The transverse-field Ising model on a 10-site fragment of the kagome lattice, at Γ = 2

With Pauli matrices on 10 sites, H = C − Γ Σ Xᵢ and C = Σ J ZᵢZⱼ over 13 bonds:
J = 2 on 8–9, 8–10
J = 1 on 1–2, 4–7
J = −1 on 1–3, 2–3, 3–5, 3–6, 4–5, 5–6, 5–7, 6–8, 9–10
Bound the lowest energy E₀.

Bounds are rounded outwards (lower ones down, upper ones up), and the values g(b) are rounded down before they are summed. Errors come from the printed bounds.

C is least, −11, in 18 configurations, such as {1…8} down, which frustrates 1–2, 4–7. So −11 − 10×2 = −31 ≤ E₀ ≤ −20, the energy with every X = 1. Give each site half of its bonds' energy, of size at most ½Σ|J|. Xᵢ anticommutes with that, so E₀ ≥ −4×√(2² + 1²) − 3×√(2² + 1.5²) − 2×√(2² + 2²) − √(2² + 2.5²) ≥ −25.303.

No off-diagonal element is positive, so E₀ ≥ min Hψ/ψ over configurations, for any ψ > 0 (Barta). Take ψ = r^(C/2) with r = 0.793. If flipping site i raises C by 2bᵢ, then Hψ/ψ = Σ g(bᵢ) with g(b) = −b/2 − 2×0.793ᵇ, which is at least −3.128 at b = 5, −2.791 at 4, −2.498 at 3, −2.258 at 2, −2.086 at 1, −2 at 0, −2.023 at −1, −2.181 at −2, −2.511 at −3, −3.058 at −4, −3.878 at −5. The worst configuration at each value of C:
C | configurations | down spins of the worst | Hψ/ψ
−11 | 18 | {1…8} | g(5) + 2g(4) + 3g(3) + 4g(0) ≥ −24.204
−9 | 18 | {8} | 2g(4) + 3g(3) + g(1) + 4g(0) ≥ −23.162
−7 | 66 | {1,2,3,5,6,8} | g(5) + g(4) + 3g(3) + 3g(0) + 2g(−2) ≥ −23.775
−5 | 102 | {9} | 2g(4) + g(3) + 2g(1) + 4g(0) + g(−3) ≥ −22.763
−3 | 92 | {1,2,4,5,6,8} | g(5) + 2g(3) + g(2) + g(1) + 2g(0) + 2g(−2) + g(−4) ≥ −23.888
−1 | 188 | {1…7} | 2g(4) + g(1) + 4g(0) + 2g(−1) + g(−5) ≥ −23.592
1 | 204 | {1,2,5,6,8} | g(5) + 2g(3) + g(1) + 5g(−2) + g(−4) ≥ −24.173
3 | 148 | {1,2,5,8} | 3g(3) + g(−1) + 5g(−2) + g(−4) ≥ −23.48
5 | 114 | {3} | g(2) + g(1) + 2g(0) + 2g(−1) + 2g(−2) + g(−3) + g(−4) ≥ −22.321
7 | 50 | {1,2,4,5,6} | g(2) + 2g(0) + 3g(−1) + 2g(−2) + g(−4) + g(−5) ≥ −23.625
9 | 18 | {1,2,5} | g(1) + 2g(−1) + 5g(−2) + g(−3) + g(−4) ≥ −22.606
11 | 6 | {1,2,5,6} | 3g(−1) + 5g(−2) + g(−4) + g(−5) ≥ −23.91
So Barta's bound is E₀ ≥ −24.204.

The eigenvector certifies −22.66536 ≤ E₀ ≤ −22.66535. It has mean X ≈ 0.86, and weight ≈ 0.23 on the 18 minima of C. Optimized Barta and Rayleigh bounds, with sizes counted after symmetry, and errors from that upper end relative to the 2.66535 that it gains below −20:
  log ψ ∝ C (1 parameter): −24.191 (57%) and −22.587 (2.9%)
  a weight per bond (7 parameters): −23.365 (26%) and −22.615 (1.9%)
  + ZᵢZⱼ at distance 2 (11 parameters): −23.071 (15%) and −22.6569 (0.32%)
  + all ZᵢZⱼ (15 parameters): −22.894 (8.6%) and −22.6625 (0.11%)
  + any function of each bᵢ (19 parameters, 0.1 s): −22.751 (3.2%) and −22.6646 (0.028%)
Minimizing ⟨H⟩ subject only to ⟨O†O⟩ ≥ 0 needs no enumeration. It gives −22.875 (7.9%; 50 moments) with O spanned by 1 and single Paulis, −22.875 (7.9%; 101 moments) with bond ZZ too and −22.6689 (0.13%; 496 moments, 0.5 s) with all bond strings.

The two simple lower bounds at other fields, each retuned, with wC shared out among the sites and the rest bounded by C's minimum:
Γ | w | anticommutation ≥ | r | Barta ≥ | E₀ ≤
0.25 | 0.2 | −12.76 | 0.49 | −12.13 | −11.79
1 | 0.7 | −17.99 | 0.675 | −16.48 | −15.26
3 | 1 | −33.83 | 0.851 | −33.04 | −31.72
10 | 1 | −101.24 | 0.9512 | −100.99 | −100.48